BN¹⁰⁺ at a bond length of 0.7: a lower bound from the local energy of a Jastrow function, built term by term from a shortlist

Two electrons move around these fixed nuclei, with positions (x, y, z) in bohr:
  1: charge 7 at (0, 0, −0.187)
  2: charge 5 at (0, 0, 0.513)
E is the ground-state energy. In atomic units, without the constant repulsion between the nuclei, H = −∇²/2 + V, where ∇ acts on the coordinates of both electrons, u is the distance between them, and V is 1/u plus the sum over electrons and nuclei of −(charge)/(distance). Write Δ for ∇².
A variational calculation with many Gaussians gives −59.537, a little above E (computed). The task is to prove a lower bound without a basis set.

Terms that are alike share a coefficient, and are written as sums:
  Σ is over all the nuclei
  Σ_A is over nucleus 1
  Σ_B is over nucleus 2
  Σ_K is over the pair (1, 2), 0.70 apart
Inside a sum, a is an electron's distance from the first nucleus and b from the second. So |∇a| = 1 and Δa = 2/a, and c = ∇a·∇b is the cosine of the angle between the directions to the two nuclei. Also r² = x² + y² + z². A term for one electron stands for its sum over both.
Terms for both electrons depend on u and, inside a sum, on the electrons' distances a₁ and a₂ from the nucleus, on Hylleraas's coordinates s = a₁ + a₂ and t = a₁ − a₂, and on the scalar product h of their positions measured from it. In those terms p = a₁a₂, and c is instead h/p, the cosine of the angle between the electrons. Then
  |∇s|² = 2, |∇t|² = 2, |∇u|² = 2, |∇h|² = (s² + t²)/2, ∇s·∇t = 0, ∇s·∇u = s(1 − c)/u, ∇s·∇h = sc, ∇t·∇u = t(1 + c)/u, ∇t·∇h = −tc, ∇u·∇h = −u, Δs = 2s/p, Δt = −2t/p, Δu = 4/u, Δh = 0.
They may also use g = Σ(1/(0.02 + a²)) and w = z/(0.05 + r²), with a subscript for the electron.

The local energy of φ = exp(−S) is
  W = Hφ/φ = V + ΔS/2 − |∇S|²/2.
For any state ψ, integration by parts gives ⟨ψ|H − W|ψ⟩ = ∫|∇ψ − ψ∇φ/φ|²/2 ≥ 0, so E ≥ inf W (Barta's inequality). Here S must be finite inside the region. It may have cusps, but no kink across a surface, which would add a delta function to W. W is concave in the coefficients of S, so optimizing them is a convex problem with one constraint for each configuration, and only a few constraints are active. Adding a multiple of f to S changes W at the rate Δf/2 − ∇S·∇f. It can raise the best bound by at most its coefficient times the sum of these rates, weighted by the active constraints' Lagrange multipliers. Limits are for ε → 0⁺. Where W diverges, the constraint is that its leading coefficient is not negative, and the rates are those of that coefficient. The rates use the printed coefficients. Multipliers and optimized values are only computed. The multipliers add up to 1, apart from those where W diverges, and negligible ones are left out. “Proved” means that W ≥ the bound was verified for all configurations by interval arithmetic on boxes, with 1/r as a coordinate far away, and with each pole bounded through its coefficient. In six dimensions that is costly, so only the last S is proved. To keep it affordable, the optimization holds the coefficient of each pole at a nucleus above 0.084, and that of 1/u above 0.15. The proved bound is rounded down, and the gaps and the final percentage come from the printed energies.

Start with S = α Σ_A(a) + β Σ_B(a), a product of orbitals on all the nuclei. W's poles at the nuclei must not be negative, so α ≥ 7 and β ≥ 5. But far away all the ∇a are parallel, so |∇S|² tends to at least 288, and the best bound is only −144. S needs each cusp only near its own nucleus.

The first new term comes from a scan of logarithms and reciprocals of sums over the nuclei, with constants sized from the charges and the variational calculation. Every candidate in turn is added, with all the coefficients roughly optimized, and one is picked by how much of the gap to the computed E it closes, with a penalty for its length. The other candidates shown are sampled afterwards, favouring those that gain, but leaving out any that beat it or nearly tie.

Round 1. About 60 candidates are tried for a term γf, including these:
  f = ln(2 Σ_A(exp(−4a)) + Σ_B(exp(−4a))).
  f = ln(Σ(1/(0.1 + a²))), for which, with m for the sum, ∇m = Σ((−2a/(0.1 + a²)²)∇a), Δm = Σ(8a²/(0.1 + a²)³ − 6/(0.1 + a²)²) and Δf = Δm/m − |∇m|²/m².
  f = 1/Σ(1/(1 + a)), for which, with m for the sum, ∇m = Σ((−1/(1 + a)²)∇a), Δm = Σ(2/(1 + a)³ − 2/(a(1 + a)²)) and Δf = 2|∇m|²/m³ − Δm/m².
  f = ln(Σ(1/(1 + a)⁴)), for which, with m for the sum, ∇m = Σ((−4/(1 + a)⁵)∇a), Δm = Σ(20/(1 + a)⁶ − 8/(a(1 + a)⁵)) and Δf = Δm/m − |∇m|²/m².
  f = ln(0.7 Σ_A(exp(−8a)) + Σ_B(exp(−8a))).
With all the coefficients optimized again:
  f | best γ | bound
  ln(2 Σ_A(exp(−4a)) + Σ_B(exp(−4a))) | −1.4 | −63.0
  ln(Σ(1/(0.1 + a²))) | no gain (meaning under about 1% of what is left to gain)
  1/Σ(1/(1 + a)) | 22 | −67.2
  ln(Σ(1/(1 + a)⁴)) | −1.7 | −68.2
  ln(0.7 Σ_A(exp(−8a)) + Σ_B(exp(−8a))) | −0.56 | −67.4
Keep ln(2 Σ_A(exp(−4a)) + Σ_B(exp(−4a))), so that S = α Σ_A(a) + β Σ_B(a) + γ ln(2 Σ_A(exp(−4a)) + Σ_B(exp(−4a))).
Refined further, the optimum has γ ≈ −1.41, β ≈ 0.0746 and α ≈ 1.6, and before rounding gives inf W ≈ −63.1 (computed), which leaves a gap of 3.6 to the computed E.
At the optimum, the active constraints are:
  (1) electron 1 at (−0.29, 0, −0.09), 0.31 from nucleus 1; electron 2 at (0.29, 0, −0.09), 0.31 from nucleus 1; u ≈ 0.58: multiplier 0.97
  (2) electron 1 at (0, 0, 0.66), 0.15 from nucleus 2; electron 2 at (0.18, 0, −0.12), 0.19 from nucleus 1; u ≈ 0.80: multiplier 0.03
  (3) electron 1 at (ε, 0, −0.187), on nucleus 1; electron 2 at (0.01, 0, 0.95), 0.44 from nucleus 2; u ≈ 1.1: εW → α − 3.88γ − 7 (to three digits), multiplier 7

Later terms often gain nothing until others are there, so a larger search, which is not shown, first makes a shortlist. From about 230 simple terms, sized in the same way, it adds many to S, picking each to reduce the mean square of W's shortfall below a goal near the computed E. It then drops the least useful of them until nine are left, and repeats the adding and dropping twice more.
The later rounds go back to the S of round 1, and only decide in what order to add these terms, and when to stop. Each optimizes roughly with every unused one, then fully with the three that look best, and keeps the best of those. Their pairs are tried too, and the best pair is kept instead if it does clearly better and none of the three gains much alone. Only then are the pairs shown, without near-ties. A few other terms are drawn at random for comparison. They are never kept, and are left out if they nearly tie with the best of the three, or beat it.

Round 2. The shortlist has nine candidates for a term δf, and these look best:
  f = Σ(ln(1 + s + u)), Δf = Σ(4/(u(1 + s + u)) + 2s/(p(1 + s + u)) − 4/(1 + s + u)² − 2s(1 − c)/(u(1 + s + u)²)).
  f = Σ_A(ln(0.1 + a²)), Δf = Σ_A(6/(0.1 + a²) − 4a²/(0.1 + a²)²).
  f = Σ_K(b/(0.5 + a)), Δf = Σ_K(2/(b(0.5 + a)) − 2b/(a(0.5 + a)²) − 2c/(0.5 + a)² + 2b/(0.5 + a)³).
Others, for comparison:
  f = (w₁ − w₂)².
  f = Σ(t²u/(0.2 + s)³), Δf = Σ(4t²(2 + c)/(u(0.2 + s)³) + 4u/(0.2 + s)³ − 4t²u/(p(0.2 + s)³) + 6st²(c − 1)/(u(0.2 + s)⁴) − 6st²u/(p(0.2 + s)⁴) + 24t²u/(0.2 + s)⁵).
  f = Σ(t²u/(0.3 + s)³), Δf = Σ(4t²(2 + c)/(u(0.3 + s)³) + 4u/(0.3 + s)³ − 4t²u/(p(0.3 + s)³) + 6st²(c − 1)/(u(0.3 + s)⁴) − 6st²u/(p(0.3 + s)⁴) + 24t²u/(0.3 + s)⁵).
With all the coefficients optimized again:
  f | rates at (1), (2), (3) | weighted sum | best δ | bound
  Σ(ln(1 + s + u)) | −12, −6.4, 0.31 | −9.7 | −0.13 | −62.5
  Σ_A(ln(0.1 + a²)) | −22, −15, 0 | −22 | −0.056 | −62.3
  Σ_K(b/(0.5 + a)) | 9.3, 6.2, −2.8 | −10 | −0.13 | −62.2
  (w₁ − w₂)² | 91, 140, 0 | 92 | 0.0018 | −62.9
  Σ(t²u/(0.2 + s)³) | 2.5, 4.9, −2.5 | −15 | no gain
  Σ(t²u/(0.3 + s)³) | 1.8, 3.3, −1.9 | −11 | no gain
Keep Σ_K(b/(0.5 + a)), so that S = α Σ_A(a) + β Σ_B(a) + γ ln(2 Σ_A(exp(−4a)) + Σ_B(exp(−4a))) + δ Σ_K(b/(0.5 + a)).
Refined further, the optimum has δ ≈ −0.131, γ ≈ −1.37, β ≈ 0.363 and α ≈ 1.4, and before rounding gives inf W ≈ −62.24 (computed), which leaves a gap of 2.7.
At the optimum, the active constraints are:
  (1) electron 1 at (−0.103, 0, −0.16), 0.11 from nucleus 1; electron 2 at (0.348, 0, −0.155), 0.35 from nucleus 1; u ≈ 0.45: multiplier 0.92
  (2) electron 1 at (0.06, 0, −0.15), 0.070 from nucleus 1; electron 2 at (0, 0, 0.7), 0.19 from nucleus 2; u ≈ 0.85: multiplier 0.08
  (3) electron 1 at (ε, 0, −0.187), on nucleus 1; electron 2 at (0.01, 0, 0.95), 0.44 from nucleus 2; u ≈ 1.1: εW → α − 3.88γ − 2.8δ − 7 (to three digits), multiplier 1.2

Round 3. The shortlist has eight candidates for a term ηf, and those that look best include these:
  f = ln(10 Σ_A(exp(−4a)) + Σ_B(exp(−4a))).
  f = Σ(ln(1 + s + u)).
Others, for comparison:
  f = z²/(0.1 + r²)², Δf = 2/(0.1 + r²)² − 28z²/(0.1 + r²)³ + 24r²z²/(0.1 + r²)⁴.
  f = Σ_K(ln(0.1 + ab)), Δf = Σ_K(2a/(b(0.1 + ab)) + 2b/(a(0.1 + ab)) + 2c/(0.1 + ab) − a²/(0.1 + ab)² − b²/(0.1 + ab)² − 2abc/(0.1 + ab)²).
  f = Σ_B(t⁴/(0.3 + s)⁴), Δf = Σ_B(24t²/(0.3 + s)⁴ − 8t⁴/(p(0.3 + s)⁴) − 8st⁴/(p(0.3 + s)⁵) + 40t⁴/(0.3 + s)⁶).
  f = (w₁ − w₂)²/(0.3 + u).
One more from the shortlist is left out, because its weighted sum of rates is unreliable.
With all the coefficients optimized again:
  f | rates at (1), (2), (3) | weighted sum | best η | bound
  ln(10 Σ_A(exp(−4a)) + Σ_B(exp(−4a))) | 5.6, −16, −4.0 | −0.93 | −1.3 | −61.67
  Σ(ln(1 + s + u)) | −10, −0.91, 0.31 | −8.9 | −0.063 | −61.78
  z²/(0.1 + r²)² | 7.5, 1.3, 0 | 7.0 | no gain
  Σ_K(ln(0.1 + ab)) | −9.3, 8.6, 7.0 | 0.53 | no gain
  Σ_B(t⁴/(0.3 + s)⁴) | 0.0064, 3.3, 0 | 0.27 | no gain
  (w₁ − w₂)²/(0.3 + u) | −16, −240, 0 | −34 | no gain
Keep ln(10 Σ_A(exp(−4a)) + Σ_B(exp(−4a))), so that S = α Σ_A(a) + β Σ_B(a) + γ ln(2 Σ_A(exp(−4a)) + Σ_B(exp(−4a))) + δ Σ_K(b/(0.5 + a)) + η ln(10 Σ_A(exp(−4a)) + Σ_B(exp(−4a))).
Refined further, the optimum has η ≈ −1.32, δ ≈ −0.192, γ ≈ −0.501, β ≈ 0.518 and α ≈ −0.61, and before rounding gives inf W ≈ −61.67 (computed), which leaves a gap of 2.1.
At the optimum, the active constraints are:
  (1) electron 1 at (−0.102, 0, −0.195), 0.10 from nucleus 1; electron 2 at (0.339, 0, −0.057), 0.36 from nucleus 1; u ≈ 0.46: multiplier 0.74
  (2) electron 1 at (−0.062, 0, −0.148), 0.073 from nucleus 1; electron 2 at (0.251, 0, 0.55), 0.25 from nucleus 2; u ≈ 0.76: multiplier 0.21
  (3) electron 1 at (0, 0, −0.1), 0.087 from nucleus 1; electron 2 at (0, 0, −0.51), 0.32 from nucleus 1; u ≈ 0.41: multiplier 0.05

Round 4. The shortlist has seven candidates for a term ζf, and these look best:
  f = Σ_A(t²/((0.5 + s)(0.5 + u))).
  f = Σ(ln(1 + s + u)).
  f = Σ_A(ln(0.1 + a²)).
Others, for comparison:
  f = (g₁ + g₂)/(0.3 + u).
  f = Σ_A(ln(0.01 + a²)), Δf = Σ_A(6/(0.01 + a²) − 4a²/(0.01 + a²)²).
With all the coefficients optimized again:
  f | rates at (1), (2), (3) | weighted sum | best ζ | bound
  Σ_A(t²/((0.5 + s)(0.5 + u))) | −0.31, −7.6, −1.7 | −1.9 | −0.042 | −61.63
  Σ(ln(1 + s + u)) | −10, 0.067, −8.1 | −7.8 | −0.058 | −61.32
  Σ_A(ln(0.1 + a²)) | 0.0024, 9.5, 2.9 | 2.1 | 0.026 | −61.63
  (g₁ + g₂)/(0.3 + u) | 1400, −1100, 610 | 840 | 0.00017 | −61.61
  Σ_A(ln(0.01 + a²)) | 1.2, 75, 27 | 18 | 0.0027 | −61.63
Keep Σ(ln(1 + s + u)), so that S = α Σ_A(a) + β Σ_B(a) + γ ln(2 Σ_A(exp(−4a)) + Σ_B(exp(−4a))) + δ Σ_K(b/(0.5 + a)) + η ln(10 Σ_A(exp(−4a)) + Σ_B(exp(−4a))) + ζ Σ(ln(1 + s + u)).
Refined further, the optimum has ζ ≈ −0.0569, η ≈ −1.09, δ ≈ −0.167, γ ≈ −0.69, β ≈ 0.493 and α ≈ −0.323, and before rounding gives inf W ≈ −61.32 (computed), which leaves a gap of 1.8.
At the optimum, the active constraints are:
  (1) electron 1 at (0.079, 0, −0.168), 0.081 from nucleus 1; electron 2 at (0.585, 0, −0.017), 0.61 from nucleus 1; u ≈ 0.53: multiplier 0.44
  (2) electron 1 at (0.057, 0.001, −0.125), 0.084 from nucleus 1; electron 2 at (0.333, 0, 0.642), 0.36 from nucleus 2; u ≈ 0.82: multiplier 0.39
  (3) electron 1 at (−0.12, 0, −0.23), 0.13 from nucleus 1; electron 2 at (0.36, 0, −0.08), 0.38 from nucleus 1; u ≈ 0.50: multiplier 0.17

Round 5. The shortlist has six candidates for a term κf, and these look best:
  f = Σ(t²/(0.3 + s + u)²), Δf = Σ(4/(0.3 + s + u)² − 4t²/(p(0.3 + s + u)²) − 8t²(2 + c)/(u(0.3 + s + u)³) − 4st²/(p(0.3 + s + u)³) + 12st²(1 − c)/(u(0.3 + s + u)⁴) + 24t²/(0.3 + s + u)⁴).
  f = Σ_A(t²/((0.5 + s)(0.5 + u))).
  f = Σ(t²/(0.3 + s)²), Δf = Σ(4/(0.3 + s)² − 4t²/(p(0.3 + s)²) − 4st²/(p(0.3 + s)³) + 12t²/(0.3 + s)⁴).
Others, for comparison:
  f = z²/(0.1 + r²)².
  f = Σ_A(u/(0.3 + s)²), Δf = Σ_A(4/(u(0.3 + s)²) − 4s(1 − c)/(u(0.3 + s)³) − 4su/(p(0.3 + s)³) + 12u/(0.3 + s)⁴).
  f = Σ_A(t²/(0.2 + s)), Δf = Σ_A(4/(0.2 + s) − 4t²/(p(0.2 + s)) − 2st²/(p(0.2 + s)²) + 4t²/(0.2 + s)³).
  f = Σ_A(t²/(1 + s)), Δf = Σ_A(4/(1 + s) − 4t²/(p(1 + s)) − 2st²/(p(1 + s)²) + 4t²/(1 + s)³).
With all the coefficients optimized again:
  f | rates at (1), (2), (3) | weighted sum | best κ | bound
  Σ(t²/(0.3 + s + u)²) | −5.0, −2.3, 1.4 | −2.9 | −0.16 | −61.10
  Σ_A(t²/((0.5 + s)(0.5 + u))) | −9.2, −8.5, 0.81 | −7.2 | −0.16 | −60.77
  Σ(t²/(0.3 + s)²) | −7.3, −3.0, 1.7 | −4.1 | −0.036 | −61.24
  z²/(0.1 + r²)² | −27.1, 42.2, −26.2 | 0.08 | no gain
  Σ_A(u/(0.3 + s)²) | 7.1, 3.1, −9.3 | 2.8 | 0.014 | −61.30
  Σ_A(t²/(0.2 + s)) | −9.4, −11, 0.26 | −8.4 | −0.11 | −60.99
  Σ_A(t²/(1 + s)) | −5.2, −6.9, −0.10 | −5.0 | −0.26 | −60.91
Keep Σ_A(t²/((0.5 + s)(0.5 + u))), so that S = α Σ_A(a) + β Σ_B(a) + γ ln(2 Σ_A(exp(−4a)) + Σ_B(exp(−4a))) + δ Σ_K(b/(0.5 + a)) + η ln(10 Σ_A(exp(−4a)) + Σ_B(exp(−4a))) + ζ Σ(ln(1 + s + u)) + κ Σ_A(t²/((0.5 + s)(0.5 + u))).
Refined further, the optimum has κ ≈ −0.161, ζ ≈ −0.169, η ≈ −1, δ ≈ −0.208, γ ≈ −0.71, β ≈ 0.6 and α ≈ −0.0614, and before rounding gives inf W ≈ −60.77 (computed), which leaves a gap of 1.2.
At the optimum, the active constraints are:
  (1) electron 1 at (−0.135, 0, −0.122), 0.15 from nucleus 1; electron 2 at (0.135, 0, −0.123), 0.15 from nucleus 1; u ≈ 0.27: multiplier 0.45
  (2) electron 1 at (0.12, 0, −0.11), 0.14 from nucleus 1; electron 2 at (0.28, 0, 0.59), 0.29 from nucleus 2; u ≈ 0.72: multiplier 0.32
  (3) electron 1 at (0, 0, −0.34), 0.15 from nucleus 1; electron 2 at (0, 0, −0.85), 0.66 from nucleus 1; u ≈ 0.51: multiplier 0.22
  (4) electron 1 at (0.12, 0, −0.17), 0.12 from nucleus 1; electron 2 at (0.45, 0, −0.01), 0.48 from nucleus 1; u ≈ 0.37: multiplier 0.01
  (5) electron 1 at (ε², 0, −0.187), on nucleus 1; electron 2 at (0.7ε, 0, −0.187 − 0.7ε), on nucleus 1; u → 0: ε²W → α − 3.88γ − 2.8δ − 3.98η + ζ − 7 (to three digits), multiplier 2.5

Round 6. The shortlist has five candidates for a term νf, and these look best:
  f = Σ(t²/(0.3 + s)²).
  f = Σ_K(1/(0.01 + ab)), Δf = Σ_K(−2a/(b(0.01 + ab)²) − 2b/(a(0.01 + ab)²) − 2c/(0.01 + ab)² + 2a²/(0.01 + ab)³ + 2b²/(0.01 + ab)³ + 4abc/(0.01 + ab)³).
  f = Σ(t²/(0.3 + s + u)²).
Others, for comparison:
  f = Σ_A(u²/(0.3 + s)³), Δf = Σ_A(12/(0.3 + s)³ − 12s(1 − c)/(0.3 + s)⁴ − 6su²/(p(0.3 + s)⁴) + 24u²/(0.3 + s)⁵).
  f = ln(0.7 Σ_A(exp(−8a)) + Σ_B(exp(−8a))).
With all the coefficients optimized again:
  f | rates at (1), (2), (3), (4), (5) | weighted sum | best ν | bound
  Σ(t²/(0.3 + s)²) | 6.4, 5.0, 2.2, 0.75, 0 | 5.0 | 0.11 | −60.53
  Σ_K(1/(0.01 + ab)) | 600, 430, 430, 550, −7000 | −17000 | −0.000024 | −60.58
  Σ(t²/(0.3 + s + u)²) | 3.2, 0.66, −0.95, −1.8, 0 | 1.4 | 0.085 | −60.74
  Σ_A(u²/(0.3 + s)³) | −14, 6.6, 9.8, 13, 0 | −1.9 | no gain
  ln(0.7 Σ_A(exp(−8a)) + Σ_B(exp(−8a))) | −0.101, 20.4, 53.5, 28.4, −7.96 | −1.4 | no gain
Keep Σ(t²/(0.3 + s)²), so that S = α Σ_A(a) + β Σ_B(a) + γ ln(2 Σ_A(exp(−4a)) + Σ_B(exp(−4a))) + δ Σ_K(b/(0.5 + a)) + η ln(10 Σ_A(exp(−4a)) + Σ_B(exp(−4a))) + ζ Σ(ln(1 + s + u)) + κ Σ_A(t²/((0.5 + s)(0.5 + u))) + ν Σ(t²/(0.3 + s)²).
Refined further, the optimum has ν ≈ 0.113, κ ≈ −0.271, ζ ≈ −0.2, η ≈ −1.15, δ ≈ −0.198, γ ≈ −0.652, β ≈ 0.589 and α ≈ −0.368, and before rounding gives inf W ≈ −60.53 (computed), which leaves a gap of 0.99.
At the optimum, the active constraints are:
  (1) electron 1 at (0.106, 0.001, −0.094), 0.14 from nucleus 1; electron 2 at (0.206, 0, −0.453), 0.34 from nucleus 1; u ≈ 0.37: multiplier 0.62
  (2) electron 1 at (0.13, 0, −0.25), 0.14 from nucleus 1; electron 2 at (0.4, 0, 0), 0.44 from nucleus 1; u ≈ 0.37: multiplier 0.16
  (3) electron 1 at (0.07, 0, −0.09), 0.12 from nucleus 1; electron 2 at (0.4, 0, −0.09), 0.41 from nucleus 1; u ≈ 0.33: multiplier 0.13
  (4) electron 1 at (0.02, 0, 0.43), 0.085 from nucleus 2; electron 2 at (0.1, 0, −0.09), 0.14 from nucleus 1; u ≈ 0.53: multiplier 0.06
  (5) electron 1 at (0, 0, −0.34), 0.15 from nucleus 1; electron 2 at (1/ε, 0, 0), far away: multiplier 0.03
  (6) electron 1 at (ε², 0, −0.187), on nucleus 1; electron 2 at (0.0006 + ε², 0, −0.1875), 0.00078 from nucleus 1; u ≈ 0.00078: ε²W → α − 3.88γ − 2.8δ − 3.98η + 0.998ζ − 0.00623κ − 0.0173ν − 7 (to three digits), multiplier 3.2

Round 7. The shortlist has four candidates for a term τf, and these look best:
  f = Σ_K(1/(0.01 + ab)).
  f = Σ(t²/(0.3 + s + u)²).
  f = ln(0.7 Σ_A(exp(−6a)) + Σ_B(exp(−6a))).
Others, for comparison:
  f = ln(1.5 Σ_A(exp(−15a)) + Σ_B(exp(−15a))).
  f = 1/(0.1 + r²), Δf = 8r²/(0.1 + r²)³ − 6/(0.1 + r²)².
With all the coefficients optimized again:
  f | rates at (1), (2), (3), (4), (5), (6) | weighted sum | best τ | bound
  Σ_K(1/(0.01 + ab)) | 370, 480, 400, 120, 410, −7000 | −22000 | −0.000013 | −60.37
  Σ(t²/(0.3 + s + u)²) | −0.45, 0.18, −1.7, −5.3, 0, −0.017 | −0.84 | −0.20 | −60.42
  ln(0.7 Σ_A(exp(−6a)) + Σ_B(exp(−6a))) | 23.5, 27.3, 17.0, −55.7, 51.2, −5.87 | 0.56 | 0.095 | −60.51
  ln(1.5 Σ_A(exp(−15a)) + Σ_B(exp(−15a))) | 53, 68, 36, −150, 130, −15 | −4.7 | −0.0047 | −60.52
  1/(0.1 + r²) | −80, 130, −160, −180, 92, 0 | −58 | −0.00067 | −60.52
Keep Σ_K(1/(0.01 + ab)), so that S = α Σ_A(a) + β Σ_B(a) + γ ln(2 Σ_A(exp(−4a)) + Σ_B(exp(−4a))) + δ Σ_K(b/(0.5 + a)) + η ln(10 Σ_A(exp(−4a)) + Σ_B(exp(−4a))) + ζ Σ(ln(1 + s + u)) + κ Σ_A(t²/((0.5 + s)(0.5 + u))) + ν Σ(t²/(0.3 + s)²) + τ Σ_K(1/(0.01 + ab)).
Refined further, the optimum has τ ≈ −0.0000131, ν ≈ 0.16, κ ≈ −0.335, ζ ≈ −0.201, η ≈ −1.06, δ ≈ −0.175, γ ≈ −0.718, β ≈ 0.562 and α ≈ −0.3, and before rounding gives inf W ≈ −60.37 (computed), which leaves a gap of 0.83.
At the optimum, the active constraints are:
  (1) electron 1 at (0.096, 0, −0.273), 0.13 from nucleus 1; electron 2 at (0.245, 0, 0.001), 0.31 from nucleus 1; u ≈ 0.31: multiplier 0.84
  (2) electron 1 at (0, 0, −0.149), 0.038 from nucleus 1; electron 2 at (0, 0, 0.005), 0.19 from nucleus 1; u ≈ 0.15: multiplier 0.08
  (3) electron 1 at (0.08, 0, −0.09), 0.13 from nucleus 1; electron 2 at (0.15, 0, −0.42), 0.28 from nucleus 1; u ≈ 0.34: multiplier 0.05
  (4) electron 1 at (0.01, 0, 0.44), 0.074 from nucleus 2; electron 2 at (0.12, 0, −0.19), 0.12 from nucleus 1; u ≈ 0.64: multiplier 0.03
  (5) electron 1 at (ε, 0, −0.187), on nucleus 1; electron 2 at (0.03, 0, −0.12), 0.073 from nucleus 1; u ≈ 0.073: εW → α − 3.88γ − 2.8δ − 3.98η + 0.872ζ − 0.475κ − 1.26ν − 7000τ − 7 (to three digits), multiplier 0.065

Round 8. The shortlist has three candidates for a term ξf:
  f = Σ(t²/(0.3 + s + u)²).
  f = ln(0.7 Σ_A(exp(−6a)) + Σ_B(exp(−6a))).
  f = Σ_A(ln(0.1 + a²)).
Another, for comparison:
  f = Σ(u/(0.2 + s)²), Δf = Σ(4/(u(0.2 + s)²) − 4s(1 − c)/(u(0.2 + s)³) − 4su/(p(0.2 + s)³) + 12u/(0.2 + s)⁴).
One term drawn for comparison is left out, because its weighted sum of rates is unreliable.
With all the coefficients optimized again:
  f | rates at (1), (2), (3), (4), (5) | weighted sum | best ξ | bound
  Σ(t²/(0.3 + s + u)²) | 0.68, −16, −0.30, −6.1, −0.86 | −0.96 | −0.27 | −60.25
  ln(0.7 Σ_A(exp(−6a)) + Σ_B(exp(−6a))) | 14.5, −109, 13.5, −71.1, −5.87 | 1.6 | 0.13 | −60.24
  Σ_A(ln(0.1 + a²)) | −0.85, 27, −0.17, 18, 0 | 2.0 | 0.037 | −60.33
  Σ(u/(0.2 + s)²) | 7.1, 36, −6.3, −8.2, −7.2 | 7.8 | 0.0065 | −60.34
Keep ln(0.7 Σ_A(exp(−6a)) + Σ_B(exp(−6a))), so that S = α Σ_A(a) + β Σ_B(a) + γ ln(2 Σ_A(exp(−4a)) + Σ_B(exp(−4a))) + δ Σ_K(b/(0.5 + a)) + η ln(10 Σ_A(exp(−4a)) + Σ_B(exp(−4a))) + ζ Σ(ln(1 + s + u)) + κ Σ_A(t²/((0.5 + s)(0.5 + u))) + ν Σ(t²/(0.3 + s)²) + τ Σ_K(1/(0.01 + ab)) + ξ ln(0.7 Σ_A(exp(−6a)) + Σ_B(exp(−6a))).
Refined further, the optimum has ξ ≈ 0.128, τ ≈ −0.0000201, ν ≈ 0.154, κ ≈ −0.36, ζ ≈ −0.198, η ≈ −0.736, δ ≈ −0.141, γ ≈ −1.13, β ≈ 0.463 and α ≈ 0.2, and before rounding gives inf W ≈ −60.24 (computed), which leaves a gap of 0.70.
At the optimum, the active constraints are:
  (1) electron 1 at (0.1, 0, −0.27), 0.13 from nucleus 1; electron 2 at (0.23, 0, −0.02), 0.28 from nucleus 1; u ≈ 0.28: multiplier 0.386
  (2) electron 1 at (0.13, 0, −0.24), 0.14 from nucleus 1; electron 2 at (0.29, 0, 0.15), 0.44 from nucleus 1; u ≈ 0.42: multiplier 0.36
  (3) electron 1 at (0.08, 0, −0.1), 0.12 from nucleus 1; electron 2 at (0.15, 0, −0.36), 0.23 from nucleus 1; u ≈ 0.27: multiplier 0.2
  (4) electron 1 at (0, 0, −0.163), 0.024 from nucleus 1; electron 2 at (0, 0, −0.045), 0.14 from nucleus 1; u ≈ 0.12: multiplier 0.05
  (5) electron 1 at (0, 0, 0.48), 0.033 from nucleus 2; electron 2 at (0.13, 0, −0.11), 0.15 from nucleus 1; u ≈ 0.60: multiplier 0.004

Round 9. The shortlist has two candidates for a term θf:
  f = Σ_A(ln(0.1 + a²)).
  f = Σ(t²/(0.3 + s + u)²).
Others, for comparison:
  f = ln(Σ(1/(0.1 + a)⁴)), for which, with m for the sum, ∇m = Σ((−4/(0.1 + a)⁵)∇a), Δm = Σ(20/(0.1 + a)⁶ − 8/(a(0.1 + a)⁵)) and Δf = Δm/m − |∇m|²/m².
  f = Σ(u³/(1 + s)³), Δf = Σ(24u/(1 + s)³ − 18su(1 − c)/(1 + s)⁴ − 6su³/(p(1 + s)⁴) + 24u³/(1 + s)⁵).
  f = Σ_K(ln(0.03 + (a − b)²)), Δf = Σ_K(4(a − b)/(a(0.03 + (a − b)²)) − 4(a − b)/(b(0.03 + (a − b)²)) + 4(1 − c)/(0.03 + (a − b)²) + 8(a − b)²(c − 1)/(0.03 + (a − b)²)²).
With all the coefficients optimized again:
  f | rates at (1), (2), (3), (4), (5) | weighted sum | best θ | bound
  Σ_A(ln(0.1 + a²)) | 0.058, −4.2, 5.2, 35, 15 | 1.4 | 0.026 | −60.22
  Σ(t²/(0.3 + s + u)²) | 0.90, 0.18, 0.40, −28, −18 | −0.98 | −0.18 | −60.14
  ln(Σ(1/(0.1 + a)⁴)) | 71, 64, 56, −970, −670 | 10 | 0.0023 | −60.24
  Σ(u³/(1 + s)³) | 0.66, 0.85, 0.35, 0.96, 1.9 | 0.69 | 0.044 | −60.22
  Σ_K(ln(0.03 + (a − b)²)) | −0.17, 72, −4.5, −71, −70 | 21 | 0.0011 | −60.24
Keep Σ(t²/(0.3 + s + u)²), so that S = α Σ_A(a) + β Σ_B(a) + γ ln(2 Σ_A(exp(−4a)) + Σ_B(exp(−4a))) + δ Σ_K(b/(0.5 + a)) + η ln(10 Σ_A(exp(−4a)) + Σ_B(exp(−4a))) + ζ Σ(ln(1 + s + u)) + κ Σ_A(t²/((0.5 + s)(0.5 + u))) + ν Σ(t²/(0.3 + s)²) + τ Σ_K(1/(0.01 + ab)) + ξ ln(0.7 Σ_A(exp(−6a)) + Σ_B(exp(−6a))) + θ Σ(t²/(0.3 + s + u)²).
Refined further, the optimum has θ ≈ −0.18, ξ ≈ 0.123, τ ≈ −0.0000226, ν ≈ 0.229, κ ≈ −0.339, ζ ≈ −0.222, η ≈ −0.812, δ ≈ −0.117, γ ≈ −1.1, β ≈ 0.429 and α ≈ 0.0438, and before rounding gives inf W ≈ −60.14 (computed), which leaves a gap of 0.60.
At the optimum, the active constraints with the largest multipliers, apart from those where W diverges, are:
  (1) electron 1 at (0.061, 0.084, −0.212), 0.11 from nucleus 1; electron 2 at (0.191, 0, −0.051), 0.23 from nucleus 1; u ≈ 0.22: multiplier 0.56
  (2) electron 1 at (0.11, 0, −0.25), 0.13 from nucleus 1; electron 2 at (0.31, 0, 0.16), 0.47 from nuclei 1 and 2; u ≈ 0.46: multiplier 0.29
  (3) electron 1 at (−0.09, 0, −0.12), 0.11 from nucleus 1; electron 2 at (1.8, 0, −0.6), 1.8 from nucleus 1; u ≈ 2.0: multiplier 0.09
  (4) electron 1 at (−0.026, 0, −0.187), 0.026 from nucleus 1; electron 2 at (0.219, 0, −0.095), 0.24 from nucleus 1; u ≈ 0.26: multiplier 0.02

Round 10. The shortlist has one candidate for a term ωf:
  f = Σ_A(ln(0.1 + a²)).
Others, for comparison:
  f = ln(0.2 Σ_A(exp(−4a)) + Σ_B(exp(−4a))).
  f = Σ_B(t⁴/(0.2 + s)⁴), Δf = Σ_B(24t²/(0.2 + s)⁴ − 8t⁴/(p(0.2 + s)⁴) − 8st⁴/(p(0.2 + s)⁵) + 40t⁴/(0.2 + s)⁶).
With all the coefficients optimized again:
  f | best ω | bound
  Σ_A(ln(0.1 + a²)) | 0.020 | −60.09
  ln(0.2 Σ_A(exp(−4a)) + Σ_B(exp(−4a))) | no gain
  Σ_B(t⁴/(0.2 + s)⁴) | −0.068 | −60.12
Keep Σ_A(ln(0.1 + a²)), so that S = α Σ_A(a) + β Σ_B(a) + γ ln(2 Σ_A(exp(−4a)) + Σ_B(exp(−4a))) + δ Σ_K(b/(0.5 + a)) + η ln(10 Σ_A(exp(−4a)) + Σ_B(exp(−4a))) + ζ Σ(ln(1 + s + u)) + κ Σ_A(t²/((0.5 + s)(0.5 + u))) + ν Σ(t²/(0.3 + s)²) + τ Σ_K(1/(0.01 + ab)) + ξ ln(0.7 Σ_A(exp(−6a)) + Σ_B(exp(−6a))) + θ Σ(t²/(0.3 + s + u)²) + ω Σ_A(ln(0.1 + a²)).
Refined further, the optimum has ω ≈ 0.02, θ ≈ −0.206, ξ ≈ 0.112, τ ≈ −0.0000254, ν ≈ 0.22, κ ≈ −0.325, ζ ≈ −0.217, η ≈ −0.845, δ ≈ −0.139, γ ≈ −1.04, β ≈ 0.47 and α ≈ −0.00959, and before rounding gives inf W ≈ −60.09 (computed), which leaves a gap of 0.55.

With the coefficients rounded one at a time, optimizing the rest again, and with room left for the interval arithmetic,
  S = −0.142 Σ_A(a) + 0.48 Σ_B(a) − ln(2 Σ_A(exp(−4a)) + Σ_B(exp(−4a))) − 0.14 Σ_K(b/(0.5 + a)) − 0.9 ln(10 Σ_A(exp(−4a)) + Σ_B(exp(−4a))) − 0.22 Σ(ln(1 + s + u)) − 0.33 Σ_A(t²/((0.5 + s)(0.5 + u))) + 0.22 Σ(t²/(0.3 + s)²) − 0.00003 Σ_K(1/(0.01 + ab)) + 0.1 ln(0.7 Σ_A(exp(−6a)) + Σ_B(exp(−6a))) − 0.2 Σ(t²/(0.3 + s + u)²) + 0.02 Σ_A(ln(0.1 + a²))
is proved to give E ≥ −60.15. Without the electrons' repulsion the energy would be −63.62 (computed), so the bound recovers about 85% of what the repulsion adds.